Testing whether energies add for a quadratic-plus-cubic potential in four dimensions

A particle in four dimensions has H = −∇² + V with V = r³ + 9r² (ħ²/2m = 1). E₀ is its lowest energy. The ground state has no node, so work among radial states. Here ∇²ψ = ψ″ + 3ψ′/r, with weight r³. Let e₁ and e₂ be the corresponding energies with V replaced by V₁ = 9r² and by V₂ = r³. Prove or refute the claim E₀ ≥ e₁ + e₂.

Bounds are rounded outwards (lower ones down, upper ones up). Percentages and bounds on e₁ + e₂ come from the rounded numbers as printed.

Adding the two Hamiltonians counts the kinetic energy twice, so the claim is not automatic. For real W(r), integrating ‖ψ′ + Wψ‖² by parts gives H = A†A + U, with A = d/dr + W and U = V + div W − W², where div W = W′ + 3W/r (it is enough to treat ψ that vanish near r = 0). As A†A ≥ 0, H ≥ inf U, and a number lies under U if the difference can be written with no negative term.

For V₁. With W = ar, U = (9 − a²)r² + 4a, and inf U is largest near a = 3.00. For W = 3r,
  div W = 12 and W² = 9r²
  U = 12
so e₁ ≥ 12.

For V₂. With W = ar, U = r³ − a²r² + 4a, and inf U is largest near a = 1.35. For W = 4r/3,
  div W = 16/3 and W² = 16r²/9
  U = r³ − 16r²/9 + 16/3
  U − 9/2 = r³ − 16r²/9 + 5/6 = (r − 6/5)²(r + 4/45) + (8/15)(r − 23/20)² ≥ 0
so e₂ ≥ 9/2 = 4.5.

For V. The state ψ = e^(−a²r²/2) has ⟨rⁿ⁺²⟩/⟨rⁿ⟩ = (n + 4)/(2a²) and ⟨r⟩ = 3√π/(4a), and kinetic energy 2a². So ⟨H⟩ = 2a² + 15√π/(8a³) + 18/a², which has a minimum near a = 1.80, and a = 7/4 gives E₀ ≤ 49/8 + 120√π/343 + 288/49 < 12.63.

So E₀ ≤ 12.63 < 16.50 ≤ e₁ + e₂, and the claim is false. Numerically (uncertified) e₁ ≈ 12.000, e₂ ≈ 4.790 and E₀ ≈ 12.605, so the sum is off by 33% of the zero-point energy.